Bose–Bose mixture on the chain of linked squares at filling 1 + 1

Each site of the infinite chain of linked squares (rings ABAB, each joined to the next by a link between A sites) holds any number of bosons a and b, with n = n_a + n_b. An A site (1/2 of all) has 2 ring bonds and 1 link bond, and a B site has 2 ring bonds.
H = −Σ_ring K_ij − ¼ Σ_link K_ij + Σ u_i, with K_ij = a_i†a_j + b_i†b_j + h.c. and u = n_a(n_a − 1) + n_b(n_b − 1) + (3/2)n_a n_b.
Bound e, the lowest energy per site at mean density ⟨n_a⟩ = 1 and ⟨n_b⟩ = 1.

Bounds and percentage ranges are rounded outwards (lower ends down, upper ends up). Gaps and other percentages come from the printed numbers.

Anderson's bound writes H as a sum of overlapping cluster Hamiltonians h, each at least its lowest level. A chemical potential handles the density: replacing u by v = u − n shifts e by −2. Each h conserves N = Σ n, so small N can be diagonalized (levels at or near the minimum are rounded down, to certified floors). For the tail of large N, h is bounded by a sum of one-site floors, since ±K_ij ≤ n_i + n_j, and minimizing over the composition gives u ≥ (7/8)n² − n.
A ring bond, from A to B, has h = −K₁₂ + (4/9)v₁ + ½v₂. For N = 0…6 the lowest levels, with their (N_a, N_b), are 0, −1.473 (1, 0), −2.621 (1, 1), −3.334 (2, 1), −3.7013 (2, 2), −3.614 (3, 2), −3.178 (3, 3). For whole n the floor is (7/18)n² − (17/9)n ≥ n − 16/3 on A and 0.4375n² − 2n ≥ n − 5.0625 on B, so h ≥ N − 499/48, which is at least −3.3959 from N = 7 on.
A link bond has h = −¼K₁₂ + (1/9)(v₁ + v₂). For N = 0…6 the lowest levels, with their (N_a, N_b), are 0, −0.361 (1, 0), −0.646 (1, 1), −0.827 (2, 1), −0.9276 (2, 2), −0.921 (3, 2), −0.831 (3, 3). For whole n the floor is (7/72)n² − (17/36)n ≥ 0.2n − 137/120 on each end, so h ≥ 0.2N − 137/60, which is at least −0.8834 from N = 7 on.
So e ≥ 2 − 3.7013 + 1/4 × (−0.9276) ≥ −1.934.

Trial states bound e from above. The best Gutzwiller product of one-site states that was found has probabilities P(0), P(1), … ≈ 0.042, 0.256, 0.400, 0.232, 0.061, 0.008, 0.001, <0.001, … with |⟨a⟩| = 0.97 and |⟨b⟩| = 0.97 on A, and 0.047, 0.278, 0.407, 0.213, 0.049, 0.006, <0.001, … with |⟨a⟩| = 0.95 and |⟨b⟩| = 0.95 on B. From its unrounded amplitudes, on-site energy 2.554 and hopping −3.9296 give e ≤ −1.375. Products of clusters of 2 sites, holding 1/2 of the ring bonds, give −1.418. Matrix-product states of bond dimension 2, 4 and 8 give −1.480, −1.514 and −1.536.

In the table, a cluster's bonds first have equal weights within a class, each with its share of its ends. Then each u, n_a, n_b and bond gets its own weight. The chemical potential is optimized for every entry. Sectors up to the listed N (lower for a row's smaller clusters) are certified one by one, on symmetric states, which hold the lowest level by Perron–Frobenius. A star is all the bonds at one site. An asterisk means that the tail's floor is reached, so a higher N could do better. Gaps from the reweighted bounds to −1.536 are relative to T = 3.98, the size of the hopping energy in the matrix-product state.
clusters | sites | N ≤ | states in the largest sector | e ≥ (equal) | e ≥ (reweighted) | gap | seconds
bonds | 2, 2 | 18 | 100 | −1.934 | −1.933 | 10% | 2
pairs of adjacent bonds of one class + link bonds | 3, 3, 2 | 11 | 300 | −1.748 | −1.736 | 5.0% | 2
stars | 4, 3 | 18 | 24650 | −1.692 | −1.660* | 3.1% | 58
4-rings + link bonds | 4, 2 | 14 | 3800 | −1.665 | −1.662 | 3.2% | 4

For the stars, leaving the weights of n, of u or of the bonds unoptimized gives −1.679, −1.690 or −1.680. With all weights free, also making equivalent sites agree on every P(n) up to n = 5 gives −1.654. Thus −1.654 ≤ e ≤ −1.536, and the Gutzwiller bound is too high by 4.0% to 7.1% of T.

With the hopping scaled by s, using reweighted pairs of adjacent bonds of one class + link bonds:
s | e ≥ | Gutzwiller e ≤
1/4 | 1.112 | 1.319
1/2 | 0.237 | 0.514
3/4 | −0.733 | −0.408
5/4 | −2.757 | −2.368
3/2 | −3.788 | −3.377
2 | −5.870 | −5.425
As e is concave in s, the true hopping energy at s = 1 is at least (−5.87 + 1.536)/1 = −4.334 and at most (−1.536 − 0.237)/0.5 = −3.546.